Certifying the spin gap of a C₁₁H₁₁ non-Kekulé triradical with one hexagon in the Hubbard model

The molecule is C₁₁H₁₁, with the SMILES [CH2]c1cc([CH2])c(C=C)c([CH2])c1. Its 11 carbons, numbered in that order, have one π orbital each, and the 11 bonds are 1–2–3–4–5, 6–7–8, 9–10, 2–11, 4–6, 6–9 and 9–11. The Hamiltonian is H = −t Σ hᵢⱼ + U Σ nᵢ↑nᵢ↓, where hᵢⱼ = Σσ (c†ᵢσ cⱼσ + h.c.) hops along a bond. Here t = 1 and U = 1, so energies are in units of t.

For 11 π electrons in this finite lattice model, E(S) is the lowest energy with total spin S. Which spin lies lowest, and by how much?

Bounds are rounded outwards (lower ones down, upper ones up). Gaps and ratios come from the rounded numbers.

The Hückel levels are ±2.327, ±1.608, ±1.414, ±1 and 0 (three times), so 11 free electrons leave an open shell, with three in the three orbitals at 0. That level is spanned by |1⟩ − |3⟩ + |5⟩, |1⟩ − |3⟩ + |6⟩ − |8⟩ − |10⟩ and 2|1⟩ − |3⟩ + |6⟩ − |8⟩ − |11⟩. Atoms 1, 3, 5, 6, 8, 10 and 11 form one sublattice, against four in the other, so Lieb's theorem gives S = 3/2, but not the size of the gap. The table has the first four of the six possible spins.

S | multiplets | free electrons | E(S) ≤ (Lanczos vector)
1/2 | 104,544 | −12.70 | −10.362
3/2 | 81,675 | −12.70 | −10.476
5/2 | 24,200 | −10.70 | −8.829
7/2 | 2,904 | −7.87 | −6.485

The trial states suggest Δ = E(1/2) − E(3/2) ≈ 0.114, but a positive lower bound on Δ needs a lower bound on E(1/2) above −10.476. We minimize ⟨H⟩ over moments for which ⟨A†B⟩ is a positive semidefinite matrix, and verify the dual solution in interval arithmetic. The sector enters as ⟨A†Z⟩ = 0 for Z = Σnᵢ − 11 and the total Sᶻ − S and S⁺, which annihilate a multiplet's top state. Moments are averaged over particle–hole conjugation and the symmetry (3↔11, 4↔9, 5↔10). Rung 0 draws A and B from 1, cᵢσ, nᵢ, nᵢ↑nᵢ↓, cᵢ↑cᵢ↓ and the spins Sᵢ, and each later rung adds a family, all together with adjoints, spin-rotated images and i ↔ j.

rung | added | moments | seconds | E(1/2) ≥ | E(3/2) ≥ | Δ ≥ | Δ ≤
0 | – | 285 and 285 | 0.3 | −12.699 | −12.699 | −2.223 | 2.337
1 | nᵢ↓cᵢ↑ on the 11 atoms | 384 and 384 | 0.4 | −10.849 | −10.559 | −0.373 | 0.197
2 | Sᶻᵢcⱼ↑ + S⁻ᵢcⱼ↓ on the 11 bonds | 729 and 729 | 1.6 | −10.591 | −10.516 | −0.115 | 0.154
3 | Sᶻᵢcₖ↑ + S⁻ᵢcₖ↓ on the 15 pairs i, k two bonds apart | 1513 and 1513 | 7.1 | −10.538 | −10.504 | −0.062 | 0.142
4 | c†ᵢσ cⱼσ′ and cᵢσ cⱼσ′ on the 11 bonds | 1924 and 1924 | 12 | −10.532 | −10.503 | −0.056 | 0.141
5 | c†ⱼ↓cᵢ↑cᵢ↓ on the 11 bonds | 2639 and 2639 | 22 | −10.527 | −10.495 | −0.051 | 0.133
6 | nᵢcⱼ↑ on the 11 bonds | 3522 and 3522 | 52 | −10.518 | −10.488 | −0.042 | 0.126

No rung proves Δ > 0: the last leaves 0.156 between the bounds on E(1/2), which is 1.4 times the expected gap. The differences of each rung's two lower bounds, −0.290, −0.075, −0.034, −0.029, −0.032 and −0.030 from rung 1 on, are only estimates, and rungs 1, 2, 3, 4, 5 and 6 have the sign opposite to the trial states'.

Fixing Sᶻ = 1/2 alone could never prove this order, since the quartet has such a component too. At rung 4 the bound with no condition on the spin is −10.563, against −10.532 for S = 1/2.

Some uncertified moments at rung 6, beside the symmetry-averaged trial states', are:

moment | S = 1/2, optimum | S = 1/2, trial | S = 3/2, optimum | S = 3/2, trial
⟨Sᶻ₁⟩ | 0.105 | 0.268 | 0.316 | 0.317
⟨Sᶻ₂⟩ | −0.013 | −0.022 | −0.037 | −0.039
⟨Sᶻ₃⟩ | 0.074 | 0.064 | 0.208 | 0.209
⟨Sᶻ₄⟩ | −0.012 | −0.009 | −0.036 | −0.038
⟨Sᶻ₅⟩ | 0.105 | −0.007 | 0.300 | 0.301
⟨Sᶻ₆⟩ | 0.042 | 0.085 | 0.153 | 0.155
⟨Sᶻ₇⟩ | −0.008 | −0.016 | −0.030 | −0.033
⟨Sᶻ₈⟩ | 0.041 | 0.090 | 0.155 | 0.154
⟨h₁₂⟩ | 1.189 | 1.227 | 1.205 | 1.208
⟨h₂₃⟩ | 1.066 | 1.043 | 1.058 | 1.058
⟨h₃₄⟩ | 1.105 | 1.175 | 1.095 | 1.094
⟨h₄₅⟩ | 1.234 | 1.136 | 1.247 | 1.250
⟨h₄₆⟩ | 0.938 | 0.958 | 0.935 | 0.935
⟨h₆₇⟩ | 1.036 | 0.990 | 1.009 | 1.006
⟨h₇₈⟩ | 1.593 | 1.640 | 1.616 | 1.624
electrons per orbital at −1.414 | 1.983 | 1.978 | 1.983 | 1.984
electrons per orbital at −1.000 | 1.974 | 1.968 | 1.968 | 1.972
electrons per orbital at 0.000 | 1.000 | 1.000 | 1.000 | 1.000
electrons per orbital at 1.000 | 0.026 | 0.032 | 0.032 | 0.028
electrons per orbital at 1.414 | 0.017 | 0.022 | 0.017 | 0.016

For other values of U the first rungs give these lower bounds on Δ.

U | E(3/2) ≤ | E(1/2) ≤ | difference | rung 1 | rung 2 | rung 3 | rung 4
2 | −8.628 | −8.453 | 0.175 | −0.693 | −0.229 | −0.133 | −0.128
4 | −5.981 | −5.768 | 0.213 | −1.091 | −0.374 | −0.212 | −0.208
8 | −3.431 | −3.277 | 0.154 | −1.129 | −0.332 | −0.160 | −0.156
16 | −1.788 | −1.704 | 0.084 | −0.772 | −0.176 | −0.061 | −0.059